Building a superpotential for a Coulomb potential with delayed screening in four dimensions, one function at a time

In the continuum in four dimensions, H = −½∇² + V(r) in atomic units, with V(r) = −(1/r + 0.05)e^(−0.05r). Bound the lowest level E with ℓ = 0 and with ℓ = 2 by factorizing H. Errors are relative to the binding energy.

Bounds are rounded outwards (lower ones down, upper ones up). Errors come from the printed numbers, unless stated otherwise; those marked "under" are worst cases, rounded up.

For ℓ = 0 and any φ(r), let A = d/dr − 3/(2r) + φ. On reduced radial functions H = ½A†A + L, where L = V + ½(φ′ + 3φ/r − φ²), so E ≥ inf L (Barta), as A†A ≥ 0. If the solution of Au = 0 has a finite norm and energy, it gives the upper bound ⟨L⟩. Maximizing inf L is a convex problem. Of 27 candidate terms, each step adds the one that does best and can be rounded and proved in interval arithmetic, with near ties going to the shorter formula. A few of the others, picked by rank, are compared with it, using unrounded and uncertified optima. The tables give each step's bounds, L at a few radii, and the time to round and prove the lower bound. Errors are measured from the middle of the node count's interval.

1. Alone, a constant leaves an error of 1.5%. Using 1/(10 + r) instead would make it 8.6 times as large, and using e^(−0.1r) instead would make it 10 times as large. With φ = 2/3, L = 1/r − 2/9 − e^(−0.05r)/r − 0.05e^(−0.05r) ≥ −0.2223, tightest at r = 0 and ∞. Here u = r^(3/2) exp(−2r/3).
2. Adding 1/(10 + r) removes 68% of the error. That gain would be 98% as large with e^(−0.1r), 51% with 1/r and under 1% with r e^(−r). With φ = 0.663 + 0.08/(10 + r), L = 0.9945/r − 0.2197845 − e^(−0.05r)/r − 0.05e^(−0.05r) + 0.12/(r(10 + r)) − 0.05304/(10 + r) − 0.0432/(10 + r)² ≥ −0.22, tightest at r ≈ 2.0. Here u = r^(3/2) (10 + r)^(−0.08) exp(−0.663r).
3. Adding r/(100 + r²) removes 96% of the error. That gain would be 99% as large with r e^(−0.01r²), 88% with e^(−0.2r) and under 1% with 1/r. With φ = 0.66 + 0.068/(10 + r) + 0.209r/(100 + r²), L = 0.99/r − 0.2178 − e^(−0.05r)/r − 0.05e^(−0.05r) + 0.102/(r(10 + r)) − 0.04488/(10 + r) + 0.418/(100 + r²) − 0.13794r/(100 + r²) − 0.036312/(10 + r)² − 0.014212r/((10 + r)(100 + r²)) − 0.2308405r²/(100 + r²)² ≥ −0.218961, tightest at r ≈ 0.99 and 3.4.
4. Adding r e^(−0.01r²) removes 44% of the error. That gain would be 87% as large with r/√(25 + r²). With φ = 0.66 + 0.068/(10 + r) + 0.5r/(100 + r²) − 0.002895r e^(−0.01r²), φ′ = −0.068/(10 + r)² + 0.5/(100 + r²) − r²/(100 + r²)² + 0.0000579(r² − 50)e^(−0.01r²) and L ≥ −0.218941, tightest at r ≈ 1.0 and 3.3.
5. Adding r e^(−0.04r²) removes 51% of the error. That gain would be 95% as large with r/√(25 + r²). With φ = 0.6617 + 0.052/(10 + r) + 0.46r/(100 + r²) − 0.00247r e^(−0.01r²) − 0.000217r e^(−0.04r²), φ′ = −0.052/(10 + r)² − 0.46(10 + r)(r − 10)/(100 + r²)² + 0.0000494(r² − 50)e^(−0.01r²) + 0.00000868(2r² − 25)e^(−0.04r²) and L ≥ −0.218928, tightest at r ≈ 1.5 and 4.3.

A validated node count gives −0.218915314 < E < −0.218915313.
step | lower | error | upper | error | L(0.5) | L(1.5) | L(2.7) | L(4.5) | L(8) | time
1 | −0.2223 | 1.5% | −0.218904 | 0.0052% | −0.2216 | −0.2204 | −0.2191 | −0.2174 | −0.2145 | 10 ms
2 | −0.22 | 0.50% | −0.2189104 | 0.0022% | −0.2128 | −0.2196 | −0.2197 | −0.2182 | −0.2150 | 60 ms
3 | −0.218961 | 0.021% | −0.21891517 | 0.000066% | −0.218891 | −0.218950 | −0.218952 | −0.218924 | −0.218021 | 0.1 s
4 | −0.218941 | 0.012% | −0.218915295 | 8.5×10⁻⁶% | −0.218866 | −0.218934 | −0.218936 | −0.218910 | −0.218579 | 0.2 s
5 | −0.218928 | 0.0058% | −0.2189153126 | under 7×10⁻⁷% | −0.218697 | −0.218928 | −0.218920 | −0.218926 | −0.218831 | 0.3 s

Refitting without one term multiplies the final unrounded error by 54 (a constant), 290 (1/(10 + r)), 3.4 (r/(100 + r²)), 2.3 (r e^(−0.01r²)) and 2.1 (r e^(−0.04r²)). At step 4 the dual optimum (uncertified), the lowest-energy distribution that these terms can't rule out, puts probabilities 0.225, 0.771 and 0.004 at r ≈ 1.01, 3.43 and 14.9. Its ⟨r⟩ ≈ 2.93 and ⟨V⟩ ≈ −0.445 compare with the true 2.98 and −0.444.

For ℓ = 2, L = V + ½(φ′ + 7φ/r − φ²).

1. Alone, 1/(50 + r) leaves an error of 9.8%. Using e^(−0.02r) instead would make it 1.2 times as large, and using 1/√r instead would make it 2.7 times as large. With φ = 19/(50 + r), L = −e^(−0.05r)/r − 0.05e^(−0.05r) + 66.5/(r(50 + r)) − 190/(50 + r)² ≥ −0.0333, tightest at r ≈ 11. Here u = r^(7/2) (50 + r)⁻¹⁹.
2. Adding r e^(−0.02r) removes 99% of the error. That gain would be 97% as large with r/√(400 + r²). With φ = 14.44/(50 + r) + 0.00763r e^(−0.02r), L = 0.03052e^(−0.02r) − 0.0000763r e^(−0.02r) − 0.00002910845r²e^(−0.04r) − e^(−0.05r)/r − 0.05e^(−0.05r) + 50.54/(r(50 + r)) − 0.1101772r e^(−0.02r)/(50 + r) − 111.4768/(50 + r)² ≥ −0.03034, tightest at r ≈ 8.6 and 19. Here u = r^(7/2) (50 + r)^(−14.44) exp(19.075e^(−0.02r) + 0.3815r e^(−0.02r)).
3. Adding r e^(−0.01r²) removes 76% of the error. That gain would be 76% as large with r/(100 + r²). With φ = 14.32/(50 + r) + 0.0077573r e^(−0.02r) + 0.000233r e^(−0.01r²), φ′ = −14.32/(50 + r)² + 0.000155146(50 − r)e^(−0.02r) + 0.00000466(50 − r²)e^(−0.01r²) and L ≥ −0.030324, tightest at r ≈ 11 and 21.

A validated node count gives −0.0303190555 < E < −0.0303190554.
step | lower | error | upper | error | L(4) | L(8.5) | L(13) | L(18) | L(30) | time
1 | −0.0333 | 9.8% | −0.02991 | 1.3% | −0.0029 | −0.0314 | −0.0329 | −0.0297 | −0.0206 | 20 ms
2 | −0.03034 | 0.069% | −0.030318998 | 0.00019% | −0.029906 | −0.030339 | −0.030324 | −0.030336 | −0.030026 | 70 ms
3 | −0.030324 | 0.016% | −0.030319031 | 0.000081% | −0.0303194 | −0.0303216 | −0.0303211 | −0.0303197 | −0.030116 | 0.2 s

At step 3 the dual optimum (uncertified), the lowest-energy distribution that these terms can't rule out, puts probabilities 0.044, 0.663 and 0.293 at r ≈ 4.86, 10.4 and 20.6. Its ⟨r⟩ ≈ 13.1 and ⟨V⟩ ≈ −0.0767 compare with the true 13.1 and −0.0768.

These factorizations alone put the excitation energy between 0.188591 and 0.188609.